Lowest level of a polyomino of 13 squares with repulsive, hard and free walls

· A B C D E
F G H I · ·
J K L · · ·
M · · · · ·

In the union of these 13 unit squares, a particle has the energy ∫|∇ψ|² + ∮αψ², so that ∂ψ/∂n + αψ = 0 on the boundary. Here α = 0 (free, or Neumann) along the left of A and the bottom of I; α = ∞ (hard, ψ = 0) along the right of L, the right of I and the bottom of DE; and α = 5 on every other wall. Bound the lowest eigenvalue λ, in the continuum. Also bound s = ∫ψ² over the walls with α = 5, for the normalized ground state.

Bounds are rounded outwards (lower ones down, upper ones up). Gaps and the bounds on s come from the printed numbers.

Along a straight run of squares, the energy per unit probability is at least the lowest level of an interval with the same length and end coefficients.

direction | runs | length | α at the ends | level ≥
along x | ABCDE | 5 | 0, 5 | 0.091
along x | FGHI | 4 | 5, ∞ | 0.559
along x | JKL | 3 | 5, ∞ | 0.965
along x | M | 1 | 5, 5 | 5.218
along y | AGK, BHL, FJM | 3 | 5, 5 | 0.856
along y | CI | 2 | 0, 5 | 0.510
along y | D, E | 1 | 5, ∞ | 7.041

No square's two runs are cheaper than C's, so slicing gives λ ≥ 0.601.

From above, try a piecewise bilinear ψ with these corner values:

 ·  4  4  3  1  0  0
 0 11 20 12  0  0  0
 3 17 19  0  0  ·  ·
 2  4  4  0  ·  ·  ·
 0  0  ·  ·  ·  ·  ·

Summed over A to M, ∫|∇ψ|² = (996 + 1108 + 490 + 4 + 0 + 1068 + 268 + 1468 + 576 + 822 + 1186 + 1356 + 64)/6 = 4703/3 and ∫ψ² = (3900 + 3964 + 796 + 4 + 0 + 2694 + 10222 + 6556 + 576 + 1896 + 4948 + 1812 + 112)/36 = 9370/9. The integral of ψ² is 332/3 where α = 5. So λ ≤ 19089/9370 ≤ 2.038.

Hersch's method gives each shared edge its own number p, and adds p∫ψ² over that edge to the energy on one side and −p∫ψ² on the other, which changes nothing in total. Each square then separates into intervals with these Robin coefficients at their ends (α at walls), and λ is at least the lowest square's level. The table gives each interval's two coefficients and its ground state, with rounded constants and coordinates measured within the square, and adds up the exact levels, each rounded down.

square | x ends: ground state | y ends: ground state | level ≥
A | (0, 0.02): cos(0.141x) | (−0.14, 5): sin(1.22(1−y) + 0.24) | 0.019 + 1.482 = 1.501
B | (−0.02, 0.71): cos(0.739x + 0.027) | (−0.41, 5): sin(0.981(1−y) + 0.19) | 0.545 + 0.962 = 1.507
C | (−0.71, 2.35): sinh(0.136(1−x) + 0.058) | (−0.12, 5): sin(1.23(1−y) + 0.24) | −0.019 + 1.518 = 1.499
D | (−2.35, 2.37): sinh(2.35(1−x) + 2.7) | (∞, 5): sin(2.65y) | −5.522 + 7.041 = 1.519
E | (−2.37, 5): sinh(2.35(1−x) + 0.51) | (∞, 5): sin(2.65y) | −5.545 + 7.041 = 1.496
F | (5, −1.12): sinh(0.878x + 0.18) | (0.35, 5): sin(1.51(1−y) + 0.29) | −0.771 + 2.269 = 1.498
G | (1.12, 0.15): cos(0.994x − 0.84) | (0.41, 0.14): cos(0.714y − 0.52) | 0.988 + 0.510 = 1.498
H | (−0.15, 0.49): cos(0.489x + 0.30) | (1.09, 0.41): cos(1.12y − 0.77) | 0.238 + 1.257 = 1.495
I | (−0.49, ∞): sin(1.18(1−x)) | (0, 0.12): cos(0.340y) | 1.382 + 0.115 = 1.497
J | (5, −0.44): sin(0.949x + 0.19) | (1.96, −0.35): sin(0.770y + 0.37) | 0.900 + 0.592 = 1.492
K | (0.44, 0.14): cos(0.731x − 0.54) | (5, −0.41): sin(0.981y + 0.19) | 0.534 + 0.962 = 1.496
L | (−0.14, ∞): sin(1.48(1−x)) | (5, −1.09): sinh(0.828y + 0.17) | 2.179 − 0.686 = 1.493
M | (5, 5): sin(2.28x + 0.43) | (5, −1.96): sinh(1.92y + 0.41) | 5.218 − 3.699 = 1.519

Hence λ ≥ 1.492, set by J. Subdividing tightens this. Each row below uses the optimal p on its grid for the lower bound, and Rayleigh–Ritz with piecewise biquadratic functions for the upper one. Graded parts grow as 1:3:5:… from both ends.

parts per side | numbers p | functions | lower | upper | gap/upper | time
1 | 16 | 63 | 1.499 | 1.707 | 12% | 10 ms
2 equal | 84 | 231 | 1.547 | 1.675 | 7.6% | 30 ms
4 graded | 376 | 879 | 1.598 | 1.650 | 3.2% | 50 ms
8 graded | 1584 | 3423 | 1.621 | 1.642 | 1.3% | 0.2 s
16 graded | 6496 | 13503 | 1.6309 | 1.6389 | 0.49% | 1.0 s

If α = 5 is changed to β, the old ground state shows that the new level is at most 1.6389 + (β − 5)s.

β | lower | upper | hence
2.5 | 1.3829 | 1.3917 | s ≤ 0.103
4.5 | 1.595 | 1.607 | s ≤ 0.0878
5.5 | 1.655 | 1.668 | s ≥ 0.0322
7.5 | 1.735 | 1.749 | s ≥ 0.0384

The best biquadratic trial state has s = 0.0603, with 45.1% along the top of ABCDE, 21.4% along the top of F, 20.3% along the bottom of KL, 11.4% along the left of FJM and 1.8% along the other three.